Bounds on the magnetization curve of the mixed-spin (1, 1/2) Heisenberg antiferromagnet on a 1/8-depleted body-centred cubic lattice, J = (1, 1)

Spins 1 (A and B sites) and 1/2 (C sites) sit on an infinite body-centred cubic lattice with 1/8 of its sites removed. Its 3D cell has seven sites (A1, A2, B, C1 to C4), and C1(−1,0,0) is C1 shifted by (−1,0,0) cells. Each cell's 24 bonds form two symmetry classes:
class 1, J₁ = 1: A1–C1, A1–C1(−1,0,0), A1–C2(0,0,−1), A1–C2(1,0,−1), A1–C3, A1–C3(−1,0,0), A1–C4(0,0,−1), A1–C4(−1,0,−1), A2–C1, A2–C1(−1,0,0), A2–C2, A2–C2(1,0,0), A2–C3(0,−1,0), A2–C3(−1,−1,0), A2–C4(0,−1,0), A2–C4(−1,−1,0) (making a connected net)
class 2, J₂ = 1: B–C1, B–C1(−1,0,0), B–C2, B–C2(1,0,0), B–C3, B–C3(−1,0,0), B–C4, B–C4(−1,0,0) (making one-dimensional strands)
H = Σ J Sᵢ·Sⱼ − h Σ Sᶻᵢ counts each bond once, with ħ = 1. Bound the ground-state energy per site e at every h ≥ 0, and the field h* at which all spins become polarized.

Decimal bounds and ranges are rounded outwards (lower ends down, upper ends up). Gaps and the trial energy's size come from the rounded bounds.

Let c₁, c₂ be the mean of ⟨S·S⟩ over each class, and m that of ⟨Sᶻ⟩, which by site letter is m = (2/7)m(A) + (1/7)m(B) + (4/7)m(C). Then e = (16/7)c₁ + (8/7)c₂ − hm. A piece with total spin T has Tᶻ ≤ T, so any rising line under its levels, plotted against T, is an operator inequality in Tᶻ. Averaged over the piece's symmetry copies, it holds for these means in any state. S₁, S₂, … are a piece's spins as listed, and a sum of spins shares its letter with its quantum number.

The bond C1–A1 has levels −1, 1/2 at T = 1/2, 3/2, so c₁ ≥ max[−1, (3/2)m(A) + (3/2)m(C) − 7/4].
The bond C1–B likewise gives c₂ ≥ max[−1, (3/2)m(B) + (3/2)m(C) − 7/4].
(a) On the six-arm star {C1, A1, A2, B, A1(1,0,0), A2(1,0,0), B(1,0,0)}, K = S₂+…+S₇ and T = S₁+K give S₁·K = (1/2)T(T+1) − (1/2)K(K+1) − 3/8. Its lowest level for each T is −1, −3/2, −2, −5/2, −3, −7/2, 3 at T = 1/2, 3/2, 5/2, 7/2, 9/2, 11/2, 13/2, and Tᶻ averages to 4m(A) + 2m(B) + m(C). So
  4c₁ + 2c₂ ≥ max[−7/2, 26m(A) + 13m(B) + (13/2)m(C) − 157/4].
(b) On the square {C1, C1(−1,0,0), A1, A2} (opposite corners first), K = S₁+S₂, L = S₃+S₄ and T = K+L give K·L = (1/2)T(T+1) − (1/2)L(L+1) − (1/2)K(K+1). Its lowest level for each T is −2, −3, −1, 2 at T = 0, 1, 2, 3, and Tᶻ averages to 2m(A) + 2m(C). So
  4c₁ ≥ max[−3, 4m(A) + 4m(C) − 5, 6m(A) + 6m(C) − 7].
(c) On the eight-arm star {B, C1, C2, C3, C4, C1(−1,0,0), C2(1,0,0), C3(−1,0,0), C4(−1,0,0)}, K = S₂+…+S₉ and T = S₁+K give S₁·K = (1/2)T(T+1) − (1/2)K(K+1) − 1. Its lowest level for each T is −2, −3, −4, −5, −1, 4 at T = 0, 1, 2, 3, 4, 5, and Tᶻ averages to m(B) + 8m(C). So
  8c₂ ≥ max[−5, 4m(B) + 32m(C) − 17, 5m(B) + 40m(C) − 21].

Minimizing e under these, with c₁ ≤ 1/2, c₂ ≤ 1/2, |m(A)| ≤ 1, |m(B)| ≤ 1 and |m(C)| ≤ 1/2, gives a broken line:
h | optimal c₁, c₂ | optimal m(A), m(B), m(C) | e ≥
0 to 8 | −9/16, −5/8 | 41/112, 3/7, 9/28 | −2 − (137/392)h
8 to 28/3 | −1/4, −5/8 | 19/28, 3/7, 9/28 | −9/7 − (43/98)h
28/3 to 10 | −1/4, −1/8 | 7/12, 2/3, 5/12 | −5/7 − (1/2)h
10 to 12 | −1/4, 1/2 | 1/2, 1, 1/2 | −(4/7)h
above 12 | 1/2, 1/2 | 1, 1, 1/2 | 12/7 − (5/7)h
As e is concave in h, and its slope is at least −5/7, only the corners need proof, each by a positive combination of the inequalities:
  h = 0: e = (8/7)(2c₁ + c₂) ≥ −2
  h = 8: e = (16/49)(2c₂ − 3m(B) − 3m(C)) + (16/7)(c₁ − m(A) − m(C)) + (8/49)c₂ + (8/49)(2c₂ − m(B) − 8m(C)) ≥ −8/7 − 20/7 − 5/49 − 34/49 = −235/49
  h = 28/3: e = (8/21)(2c₁ − 3m(A) − 3m(C)) + (8/21)(2c₂ − 3m(B) − 3m(C)) + (32/21)(c₁ − m(A) − m(C)) + (4/21)(2c₂ − m(B) − 8m(C)) ≥ −4/3 − 4/3 − 40/21 − 17/21 = −113/21
  h = 10: e = (4/7)(2c₁ − 3m(A) − 3m(C)) + (20/49)(2c₂ − 3m(B) − 3m(C)) + (8/7)(c₁ − m(A) − m(C)) + (2/49)(8c₂ − 5m(B) − 40m(C)) ≥ −2 − 10/7 − 10/7 − 6/7 = −40/7
  h = 12: e = (12/7)(−m(C)) + (8/7)(2c₁ − 3m(A) − 3m(C)) + (4/7)(2c₂ − 3m(B) − 3m(C)) ≥ −6/7 − 4 − 2 = −48/7

Trial states give upper bounds. In the cone state the spins have azimuth 0° at A1, 0° at A2, 0° at B, 180° at C1, 180° at C2, 180° at C3, 180° at C4 in every cell, and one polar angle θ. So e ≤ −(12/7) sin²θ + (12/7) cos²θ − (5/7)h cos θ, which is least at cos θ = (5/48)h, up to 1.
State 1 has A1, A2 and B down and the rest up: c₁ = −1/2, c₂ = −1/2 and m = −1/7, so e ≤ −12/7 + (1/7)h.
State 2 has C1, C2, C3 and C4 down and the rest up: c₁ = −1/2, c₂ = −1/2 and m = 1/7, so e ≤ −12/7 − (1/7)h.
State 3 has all spins up: c₁ = 1/2, c₂ = 1/2 and m = 5/7, so e ≤ 12/7 − (5/7)h.

The pieces are added one at a time below. Gaps are relative to 1.714, the size of the trial energy at h = 0. The last column is what the inequalities allow once e is at most the trial energy, before that is rounded.
h | e ≥ from bonds | with (a) | with (b) | with (c) | e ≤ | gap | m over its saturated value
0 | −3.429 | −2.000 | −2.000 | −2.000 | −1.714 (state 1) | 17% | ≤ 0.54
2 | −4.000 | −2.810 | −2.786 | −2.699 | −2.000 (state 2) | 41% | ≤ 0.65
4 | −4.572 | −3.620 | −3.572 | −3.398 | −2.309 (cone) | 64% | 0.10 to 0.80
6 | −5.143 | −4.429 | −4.358 | −4.097 | −3.053 (cone) | 61% | 0.24 to 0.89
8 | −5.715 | −5.239 | −5.143 | −4.796 | −4.095 (cone) | 41% | 0.36 to 0.97
10 | −6.286 | −6.048 | −6.000 | −5.715 | −5.428 (state 3) | 17% | 0.48 to 1.00

Above h = 12 the lower bound equals the polarized state's energy, so h* ≤ 12. The cone is lower than that state up to h = 48/5. Small tilts εu, with u = −2, −2, −2, 3, 3, 3, 3 on A1, A2, B, C1, C2, C3, C4, do better. As Σ(uᵢ − uⱼ)² is 400 and 200 by class, they change a cell's energy by ε²/2 times hΣSᵢuᵢ² − ΣJSᵢSⱼ(uᵢ − uⱼ)² = 30h − 300, which is negative for h < 10. So 10.000 ≤ h* ≤ 12.000.